Bosons with three-body repulsion on the three-dimensional Lieb lattice at filling 1

Each site of the infinite three-dimensional Lieb lattice (A sites at the corners of cubes and B sites on their edges) holds any number of bosons, n = b†b. An A site (1/4 of all) has 6 neighbours, and a B site has 2 neighbours.
H = −Σ_⟨ij⟩ K_ij + Σ u_i, with K_ij = b_i†b_j + h.c. and u = 4n(n − 1)(n − 2).
Bound e, the lowest energy per site at mean density ⟨n⟩ = 1.

Bounds and percentage ranges are rounded outwards (lower ends down, upper ends up). Gaps and other percentages come from the printed numbers.

Anderson's bound writes H as a sum of overlapping cluster Hamiltonians h, each at least its lowest level. A chemical potential handles the density: replacing u by v = u + 1.06n shifts e by 1.06. Each h conserves N = Σ n, so small N can be diagonalized (levels at or near the minimum are rounded down, to certified floors). For the tail of large N, h is bounded by a sum of one-site floors, since ±K_ij ≤ n_i + n_j.
A bond, from A to B, has h = −K₁₂ + (1/6)v₁ + ½v₂. On |0, 2⟩, |1, 1⟩, |2, 0⟩ it is [1.06, −√2, 0; −√2, 53/75, −√2; 0, −√2, 53/150]. For N = 0…4 the lowest levels are 0, −0.662, −1.3244, −1.3243, −0.21. For whole n the floor is (2/3)n³ − 2n² + 0.51n ≥ 5n − 13.47 on A and 2n³ − 6n² + 3.53n ≥ 5n − 10.94 on B, so h ≥ 5N − 24.41, which is at least 0.59 from N = 5 on. So e ≥ −1.06 + 3/2 × (−1.3244) ≥ −3.047.

For the star of bonds around an A site, let h be u + 1.31n at the centre, plus the mean of 3u + 3.93n − 6K over its 6 neighbours. For N = 0…9 the lowest levels are 0, −1.489, −2.978, −3.961, −4.624, −5.042, −5.2457, −5.244, −5.028, −4.574, and none is below −3.832 from there to N = 14. For whole n the floor is 4n³ − 12n² + 3.31n ≥ 12n − 33.38 on the centre and 2n³ − 6n² + 3.655n ≥ 12n − 25.035 on each of 6 tips, so h ≥ 12N − 183.59, which is at least −3.59 from N = 15 on. The stars add up to H with u replaced by u + 1.31n, so e ≥ −1.31 + 1/4 × (−5.2457) ≥ −2.622.

Trial states bound e from above. The best Gutzwiller product of one-site states that was found has probabilities P(0), P(1), … ≈ 0.166, 0.454, 0.355, 0.025, <0.001, … with |⟨b⟩| = 1.01 on A, and 0.305, 0.473, 0.219, 0.003, <0.001, … with |⟨b⟩| = 0.88 on B. From its unrounded amplitudes, on-site energy 0.2081 and hopping −2.6637 give e ≤ −2.455. Products of clusters of 2 and 1 sites, holding 1/6 of the bonds, give −2.466. Those of 4 sites, holding 1/2 of the bonds, give −2.491.

In the table, a cluster's bonds first have equal weights within a class, each with its share of its ends. Then each u, n and bond gets its own weight. The chemical potential is optimized for every entry. Sectors up to the listed N (lower for a row's smaller clusters) are certified one by one, on symmetric states, which hold the lowest level by Perron–Frobenius. A double star is a bond and every bond that touches it. An asterisk means that the tail's floor is reached, so a higher N could do better. Gaps from the reweighted bounds to −2.491 are relative to T = 2.69, the size of the hopping energy in the cluster product.
clusters | sites | N ≤ | states in the largest sector | e ≥ (equal) | e ≥ (reweighted) | gap | seconds
bonds | 2 | 24 | 25 | −3.047 | −3.047 | 21% | 0.1
stars | 7, 3 | 17 | 797 | −2.683 | −2.622 | 4.9% | 0.8
double stars | 8 | 19 | 19520 | −2.633 | −2.614* | 4.6% | 15

For the double stars, leaving the weights of n, of u or of the bonds unoptimized gives −2.615, −2.623 or −2.630. With all weights free, also making equivalent sites agree on every P(n) up to n = 4 gives −2.612. Thus −2.612 ≤ e ≤ −2.491, and the Gutzwiller bound is too high by 1.3% to 5.9% of T.

With the hopping scaled by s, using reweighted stars:
s | e ≥ | Gutzwiller e ≤ | its largest |⟨b⟩|
1/4 | −0.613 | −0.568 | 0.91
1/2 | −1.258 | −1.169 | 0.95
3/4 | −1.929 | −1.800 | 0.98
5/4 | −3.334 | −3.131 | 1.03
3/2 | −4.061 | −3.824 | 1.05
2 | −5.551 | −5.251 | 1.08
As e is concave in s, the true hopping energy at s = 1 is at least (−5.551 + 2.491)/1 = −3.06 and at most (−2.491 + 0.613)/0.75 = −2.504.